Casimir bounds for spins 3/2 and 5/2 on a polyhedron of 16 triangles and 4 quadrilaterals

Sites 1, 3, 4, 5, 7, 9…13 have spin s = 3/2; sites 2, 6, 8, 14 have spin s = 5/2. H = Σ J Sᵢ·Sⱼ over 32 bonds:
J = 3 on 3–4, 3–11, 4–5, 4–10, 4–11, 5–10, 9–10, 9–13, 10–11, 10–13, 11–12, 11–13, 12–13
J = 1 on the path 5–6–…–9, 1–2, 1–6, 1–14, 2–3, 2–11, 2–12, 3–6, 4–6, 5–8, 6–14, 7–14, 8–10, 9–14, 12–14, 13–14
Bound E₀, the lowest of its 1.4×10⁹ energies, by splitting H into solvable pieces.

Bounds, including those in the coupled state's steps, are rounded outwards (lower ones down, upper ones up). Gaps, the slack and its shares come from the printed numbers.

If H is a sum of pieces, E₀ is at least the sum of their lowest eigenvalues. S(A) sums the spins on the sites A, so S(A)² = Σ s(s+1) + 2Σ Sᵢ·Sⱼ. Two such spins of sizes a and b, coupled to c (written a ⊗ b → c), have S(A)·S(B) = [c(c+1) − a(a+1) − b(b+1)]/2. Images are under the 4 symmetries generated by (1 7)(2 8)(3 5)(9 12)(10 11) and (1 7)(2 8)(3 9)(4 13)(5 12)(6 14)(10 11).

Minimizing each bond, E₀ ≥ −18×(3/2)×(5/2 + 1) − 13×3×(3/2)×(3/2 + 1) − (5/2)×(5/2 + 1) = −249.5. That would need S₆·S(1,3,4,5,7,14) = −5×5.25 − 8.75 = −35, below its minimum −27.5.

A star is a site with some of its neighbours. A linear program shares the couplings among stars:
  S₁₀·S(4,5,8,9,11,13) ≥ −(3/2)×(10 + 1) = −16.5; likewise S₁₁·S(2,3,4,10,12,13)
  S₄·S(3,5,6,10,11) ≥ −(3/2)×(17/2 + 1) = −14.25; likewise S₁₃·S(9,10,11,12,14)
  0.5 S₁₀·S(4,5,9,11,13) ≥ −0.5×(3/2)×(15/2 + 1) = −6.375; likewise S₁₁·S(3,4,10,12,13)
  S₃·S(2,4,6,11) ≥ −(3/2)×(8 + 1) = −13.5; likewise S₅·S(4,6,8,10), S₉·S(8,10,13,14) and S₁₂·S(2,11,13,14)
  0.5 S₁₀·S(4,5,9,13) ≥ −0.5×(3/2)×(6 + 1) = −5.25; likewise S₁₁·S(3,4,12,13)
  S₁·S(2,6,14) ≥ −(3/2)×(15/2 + 1) = −12.75; likewise S₇·S(6,8,14)
  S₄·S(3,5) ≥ −(3/2)×(3 + 1) = −6; likewise S₁₃·S(9,12)
  S₆·S₁₄ ≥ −(5/2)×(5/2 + 1) = −8.75
Pairs in several pieces get their full J: 3×1 = 3 on 3–4; 2×1 + 2×0.5 = 3 on 3–11, 4–10, 10–11 (and pairs equivalent by symmetry). So E₀ ≥ −2×16.5 − 2×14.25 − 2×6.375 − 4×13.5 − 2×5.25 − 2×12.75 − 2×6 − 8.75 = −185. No weights do better: ⟨Sᵢ·Sⱼ⟩ = −5.25 on 1–2; −3.75 on 1–6, 2–3, 2–11, 3–6, 4–6; −3 on 3–4, 3–11; −2.25 on 4–10, 10–11; −8.75 on 6–14 (and images) obeys all such inequalities at this energy. But it makes S(1,6,14)² = 21.25 + 2×(−2×3.75 − 8.75) = −11.25, below its minimum 0.75.

Adding triangles:
  0.5 S₃·S(2,4,6,11) ≥ −0.5×(3/2)×(8 + 1) = −6.75; likewise S₅·S(4,6,8,10), S₉·S(8,10,13,14) and S₁₂·S(2,11,13,14)
  0.5 S₁·S(2,6) ≥ −0.5×(3/2)×(5 + 1) = −4.5; likewise S₁·S(2,14), S₇·S(6,8) and S₇·S(8,14)
  0.25 S(1,6,14)² ≥ 0.25×(1/2)×(3/2) = 0.1875; likewise S(6,7,14)²
  0.25 S(2,3,11)² ≥ 0.25×(1/2)×(3/2) = 0.1875; likewise S(2,11,12)², S(5,8,10)² and S(8,9,10)²
  0.25 S(3,4,6)² ≥ 0.25×(1/2)×(3/2) = 0.1875; likewise S(4,5,6)², S(9,13,14)² and S(12,13,14)²
  S(3,4,11)² ≥ (1/2)×(3/2) = 0.75; likewise S(4,5,10)², S(9,10,13)² and S(11,12,13)²
  0.5 S(4,10,11)² ≥ 0.5×(1/2)×(3/2) = 0.375; likewise S(10,11,13)²
  S₁₀·S₁₁ ≥ −(3/2)×(3/2 + 1) = −3.75
Pairs in several pieces get their full J: 2×0.5 = 1 on 1–2, 1–6, 2–3, 2–11, 3–6, 4–6, 6–14; 2 + 2×0.5 = 3 on 3–4, 3–11; 2 + 1 = 3 on 4–10; 3×1 = 3 on 10–11 (and pairs equivalent by symmetry). Subtract the squares' s(s+1) terms, 19.5×3.75 + 3×8.75 = 99.375. So E₀ ≥ −4×6.75 − 4×4.5 + 2×0.1875 + 4×0.1875 + 4×0.1875 + 4×0.75 + 2×0.375 − 3.75 − 99.375 = −142.5. Bicliques such as S(1,3)·S(2,6) gain nothing.

Any state's mean energy bounds E₀ from above. A collinear state with 2, 4, 6, 8, 10, 13, 14 down frustrates 3–11, 4–6, 4–10, 6–14, 8–10, 10–13, 11–12, 13–14 and gives −9×6.75 − 15×3.75 + 3×3.75 + 6.25 + 4×6.75 = −72.5. In a coupled state Sᵢ acts as gᵢS(A) (projection theorem), with g = 1 at first. Joining A to B adds the energy K times the product S(A)·S(B), where K = Σ J gᵢgⱼ over the bonds between them:
  Align S(5,11) to 3: g = 1/2.
  Align S(9,12) to 3: g = 1/2.
  S₆ with S₁₄, 5/2 ⊗ 5/2 → 4: product (20 − 8.75 − 8.75)/2 = 1.25, K = 1, energy 1.25; g scales by 1/2 and 1/2.
  S(6,14) with S₈, 4 ⊗ 5/2 → 13/2: product (48.75 − 20 − 8.75)/2 = 10, K = 0, energy 0; g scales by (20 + 10)/48.75 = 8/13 and 5/13.
  S(5,11) with S₁₀, 3 ⊗ 3/2 → 5/2: product (8.75 − 12 − 3.75)/2 = −3.5, K = 2×3×(1/2) = 3, energy −10.5; g scales by (12 − 3.5)/8.75 = 34/35 and 1/35.
  S(6,8,14) with S₇, 13/2 ⊗ 3/2 → 5: product (30 − 48.75 − 3.75)/2 = −11.25, K = 2×1×(4/13) + 1×(5/13) = 1, energy −11.25; g scales by (48.75 − 11.25)/30 = 5/4 and −1/4.
  S₂ with S(6,7,8,14), 5/2 ⊗ 5 → 15/2: product (63.75 − 8.75 − 30)/2 = 12.5, K = 0, energy 0; g scales by (8.75 + 12.5)/63.75 = 1/3 and 2/3.
  S₃ with S(5,10,11), 3/2 ⊗ 5/2 → 4: product (20 − 3.75 − 8.75)/2 = 3.75, K = 3×(17/35) = 51/35, energy 153/28; g scales by (3.75 + 3.75)/20 = 3/8 and 5/8.
  S₁ with S(2,6,7,8,14), 3/2 ⊗ 15/2 → 6: product (42 − 3.75 − 63.75)/2 = −12.75, K = 1×(1/3) + 2×1×(10/39) = 11/13, energy −561/52; g scales by (3.75 − 12.75)/42 = −3/14 and 17/14.
  S(1,2,6,7,8,14) with S₁₃, 6 ⊗ 3/2 → 15/2: product (63.75 − 42 − 3.75)/2 = 9, K = 1×(85/273) = 85/273, energy 255/91; g scales by (42 + 9)/63.75 = 4/5 and 1/5.
  S(3,5,10,11) with S₄, 4 ⊗ 3/2 → 5/2: product (8.75 − 20 − 3.75)/2 = −7.5, K = 3×(3/8) + 2×3×(17/56) + 3×(1/56) = 3, energy −22.5; g scales by (20 − 7.5)/8.75 = 10/7 and −3/7.
  S(1,2,6,7,8,13,14) with S(9,12), 15/2 ⊗ 3 → 9/2: product (24.75 − 63.75 − 12)/2 = −25.5, K = 1×(34/105)×(1/2) + 1×(85/273)×(1/2) + 2×3×(1/5)×(1/2) + 2×1×(68/273)×(1/2) = 7/6, energy −29.75; g scales by (63.75 − 25.5)/24.75 = 17/11 and −6/11.
  S(1,2,6,7,8,9,12,13,14) with S(3,4,5,10,11), 9/2 ⊗ 5/2 → 2: product (6 − 24.75 − 8.75)/2 = −13.75, K > 0.964345, energy < −13.2597.
So E₀ ≤ 1.25 − 10.5 − 11.25 + 153/28 − 561/52 + 255/91 − 22.5 − 29.75 − 13.2597 < −88.531, with S = 2.

method | certified E₀ | relative gap to −98.713
32 bonds | ≥ −249.500 | 153%
+ 354 stars | ≥ −185.000 | 87%
+ 16 triangles | ≥ −142.500 | 44%
+ 22 bicliques | ≥ −142.500 | 44%
+ mixtures of S(A)², S(B)², S(A)·S(B) on pairs, ≤ 6 connected sites, stars or bicliques (1 s) | ≥ −111.252 | 13%
SDP, ⟨O†O⟩ ≥ 0 for O linear in the spins (32 moments, <0.1 s) | ≥ −130.004 | 32%
SDP, O quadratic (1179 moments, 2 s) | ≥ −101.743 | 3.1%
collinear | ≤ −72.500 | 27%
coupled | ≤ −88.531 | 10%
matrix-product state (80 multiplets kept, S = 3, 11 s) | ≤ −98.713 | 0

Uncertified ⟨Sᵢ·Sⱼ⟩, averaged over images, in the matrix-product state (coupled state in brackets): −4.34 (−4.29) on 1–2, −3.25 (−3.37) on 1–6, −3.42 (−3.66) on 2–3, −0.77 (−1.58) on 2–11, −2.46 (−2.55) on 3–4, −3.12 (−2.87) on 3–6, −0.83 (0.45) on 3–11, 2.55 (2.54) on 4–6, −0.66 (−1.09) on 4–10, 0.66 (1.25) on 6–14, −2.58 (−1.75) on 10–11. The last split's slack, −98.713 + 142.5 = 43.787, divides among its pieces by how far their means in that state (from unrounded correlations) exceed their minima:
piece | mean | minimum | share with images
S(3,4,11)² | 3.36 | 0.75 | 24%
0.25 S(3,4,6)² | 2.55 | 0.1875 | 22%
0.5 S₃·S(2,4,6,11) | −4.9 | −6.75 | 17%
0.25 S(2,3,11)² | 1.56 | 0.1875 | 13%
0.25 S(1,6,14)² | 2.4 | 0.1875 | 10%
0.5 S₁·S(2,6) | −3.79 | −4.5 | 6%
0.5 S(4,10,11)² | 1.7 | 0.375 | 6%
S₁₀·S₁₁ | −2.6 | −3.75 | 3%
Rounding makes the shares total 101%.